Intermediate Hamiltonians for the soft-core Coulomb potential

In the continuum in three dimensions, H = −½∇² + V(r) in atomic units, with V(r) = −1/√(r² + 4). Bound the lowest level E with ℓ = 0 and with ℓ = 1, by splitting off a solvable Coulomb Hamiltonian H₀ and projecting the rest on N functions. Errors, in brackets, are relative to the binding energy.

Bounds are rounded outwards (lower ones down, upper ones up), and the Sturmians' κ and Z in the safe direction. Errors come from the printed numbers.

Write H = H₀ + W with W > 0. By Cauchy–Schwarz, W ≥ Σ|i⟩(B⁻¹)ᵢⱼ⟨j| for any N functions, where Bᵢⱼ = ⟨i|1/W|j⟩. Bazley takes H₀'s lowest eigenstates, so the levels are bounded below by those of an N×N matrix, but capped at the first level of H₀ that is left out. Ritz's upper bound uses ⟨i|W|j⟩ in place of B⁻¹. Integrals and eigenvalues are enclosed in interval arithmetic, and errors are measured from the middle of a validated node count's interval. The tables give that matrix's lowest eigenvalue, the cap, and the resulting bounds.

For ℓ = 0, −0.193042199 < E < −0.193042198, and the next level is between −0.07633 and −0.07632. The base potential −1.05/r leaves W = 1.05/r − 1/√(4 + r²). H₀'s levels begin −0.55125, −441/3200 and −49/800, and its first two reduced radial functions are r e^(−21r/20) and (1 − 21r/40)r e^(−21r/40). In the first, ⟨1/W⟩ ≈ 4.19759, whose inverse 0.238232 replaces ⟨W⟩ ≈ 0.694764. For N = 2, with normalized functions, B ≈ [[4.19759, −4.30033], [−4.30033, 59.1513]] and B⁻¹ ≈ [[0.257403, 0.0187134], [0.0187134, 0.0182663]].
N | matrix's lowest | cap | lower | Ritz | lower, next level
1 | −0.31302 | −441/3200 | −0.314 (63%) | 0.144 (175%) | −0.1379 (81%)
2 | −0.2958 | −49/800 | −0.296 (53%) | −0.168 (13%) | −0.1176 (54%)
3 | −0.2909 | −441/12800 | −0.291 (51%) | −0.170 (12%) | −0.1147 (50%)
4 | −0.2889 | −0.02205 | −0.289 (50%) | −0.171 (11%) | −0.1135 (49%)
6 | −0.2872 | −9/800 | −0.288 (49%) | −0.172 (11%) | −0.1127 (48%)

The deeper base −4.3/r, tuned for N = 6, has the levels −9.245, −2.31125 and −1849/1800. In its lowest state, ⟨1/W⟩ ≈ 0.0855985, whose inverse 11.6824 replaces ⟨W⟩ ≈ 17.9995. For N = 2, with normalized functions, B ≈ [[0.0855985, −0.0344678], [−0.0344678, 0.378175]] and B⁻¹ ≈ [[12.1275, 1.10533], [1.10533, 2.74502]].
N | matrix's lowest | cap | lower | Ritz | lower, next level
1 | 2.437 | −2.31125 | −2.32 (1100%) | 8.76 (4640%) | −2.32 (2940%)
2 | 0.0086 | −1849/1800 | −1.028 (433%) | 0.163 (184%) | −1.028 (1250%)
3 | −0.18424 | −0.5778125 | −0.578 (199%) | −0.169 (12%) | −0.578 (657%)
4 | −0.19550 | −0.3698 | −0.370 (92%) | −0.1912 (0.95%) | −0.370 (385%)
6 | −0.19560 | −1849/9800 | −0.1956 (1.3%) | −0.1914 (0.85%) | −0.189 (148%)
The cap sets the lower bound on E at N = 1, 2, 3 and 4.

Bound Coulomb states are not complete, but the Sturmians Sₙ, which are r e^(−κr) times Laguerre polynomials orthonormal in the weight 1/r, are. With a base −Z/r, they make H₀ + ½κ² diagonal, with entries κ(n + 1) − Z for n = 0, 1, …. Projecting W on Sₙ/r then proves E ≥ −½κ² if that diagonal plus B⁻¹ is positive, and no omitted entry is negative. Any Z ≥ 1 keeps W positive, and Z is taken about as large as the omitted entries allow. The Ritz column uses its own κ, at which −½κ² is its result. For N = 1, κ = 0.62208 and Z = 1.24 give the entries −0.61792 and 0.00416, and B⁻¹ ≈ 0.6179279 lifts the first to 7.9×10⁻⁶. For N = 2, κ = 0.621398 and Z = 1.86 give the entries −1.238602, −0.617204 and 0.004194. Then B ≈ [[0.78268721, −0.13300858], [−0.13300858, 0.90319724]], and the sum [[0.07184256, 0.1929815], [0.1929815, 0.5183931]] has determinant 8.3×10⁻⁷.
N | κ | Z | lower | Sturmian Ritz | time
1 | 0.62208 | 1.24 | −0.19350 (0.24%) | −0.161 (17%) | 80 ms
2 | 0.621398 | 1.86 | −0.193068 (0.013%) | −0.19293 (0.058%) | 0.2 s
3 | 0.621374 | 2.4 | −0.193053 (0.0056%) | −0.193015 (0.014%) | 0.5 s
4 | 0.621361 | 3.1 | −0.1930448 (0.0013%) | −0.193023 (0.0099%) | 0.5 s
6 | 0.62135715 | 4.3 | −0.19304236 (0.000084%) | −0.1930399 (0.0012%) | 0.8 s
From below, one Sturmian beats the best result with six bound states.

For ℓ = 1, −0.097508096 < E < −0.097508095, and the next level is between −0.04737 and −0.04736. With the base −1.05/r, H₀'s levels begin −441/3200, −49/800 and −441/12800, and its first two reduced radial functions are r²e^(−21r/40) and (1 − 7r/40)r²e^(−7r/20). In the first, ⟨1/W⟩ ≈ 42.6704, whose inverse 0.0234354 replaces ⟨W⟩ ≈ 0.0584905. For N = 2, with normalized functions, B ≈ [[42.67042, −31.15585], [−31.15585, 189.2914]] and B⁻¹ ≈ [[0.0266365, 0.00438416], [0.00438416, 0.00600446]].
N | matrix's lowest | cap | lower | Ritz | lower, next level
1 | −0.11438 | −49/800 | −0.1144 (17%) | −0.0793 (19%) | −0.0613 (29%)
2 | −0.11152 | −441/12800 | −0.1116 (14%) | −0.0912 (6.5%) | −0.0550 (16%)
3 | −0.11052 | −0.02205 | −0.1106 (13%) | −0.0925 (5.1%) | −0.0542 (14%)
4 | −0.11004 | −49/3200 | −0.1101 (13%) | −0.0930 (4.6%) | −0.0538 (14%)
6 | −0.10962 | −441/51200 | −0.1097 (13%) | −0.0934 (4.2%) | −0.0536 (13%)

The deeper base −3.5/r, tuned for N = 6, has the levels −49/32, −49/72 and −49/128. In its lowest state, ⟨1/W⟩ ≈ 0.496490, whose inverse 2.01414 replaces ⟨W⟩ ≈ 2.65523. For N = 2, with normalized functions, B ≈ [[0.49648999, −0.20016380], [−0.20016380, 1.3621933]] and B⁻¹ ≈ [[2.140972, 0.3145994], [0.3145994, 0.7803382]].
N | matrix's lowest | cap | lower | Ritz | lower, next level
1 | 0.4829 | −49/72 | −0.681 (598%) | 1.13 (1260%) | −0.681 (1340%)
2 | −0.05019 | −49/128 | −0.383 (293%) | −0.0217 (78%) | −0.383 (709%)
3 | −0.09526 | −0.245 | −0.245 (151%) | −0.0935 (4.1%) | −0.245 (417%)
4 | −0.09751780 | −49/288 | −0.1702 (75%) | −0.097438 (0.072%) | −0.171 (261%)
6 | −0.0975340 | −49/512 | −0.097534 (0.027%) | −0.097482 (0.027%) | −0.0958 (102%)
The cap sets the lower bound on E at N = 1, 2, 3 and 4.

With Sturmians, the entries are κ(n + 2) − Z. For N = 1, κ = 0.44247 and Z = 1.32 give the entries −0.43506 and 0.00741, and B⁻¹ ≈ 0.4350628 lifts the first to 2.8×10⁻⁶. For N = 2, κ = 0.441672 and Z = 1.76 give the entries −0.876656, −0.434984 and 0.006688. Then B ≈ [[1.13057978, −0.107887687], [−0.107887687, 1.14832322]], and the sum [[0.01584775, 0.08385284], [0.08385284, 0.4437291]] has determinant 8.1×10⁻⁷.
N | κ | Z | lower | Sturmian Ritz | time
1 | 0.44247 | 1.32 | −0.09789 (0.39%) | −0.0937 (3.9%) | 80 ms
2 | 0.441672 | 1.76 | −0.097538 (0.031%) | −0.09716 (0.36%) | 0.2 s
3 | 0.4416133 | 2.2 | −0.0975112 (0.0032%) | −0.097456 (0.053%) | 0.3 s
4 | 0.4416077 | 2.6 | −0.09750869 (0.00061%) | −0.0975008 (0.0075%) | 0.7 s
From below, three Sturmians beat the best result with six bound states.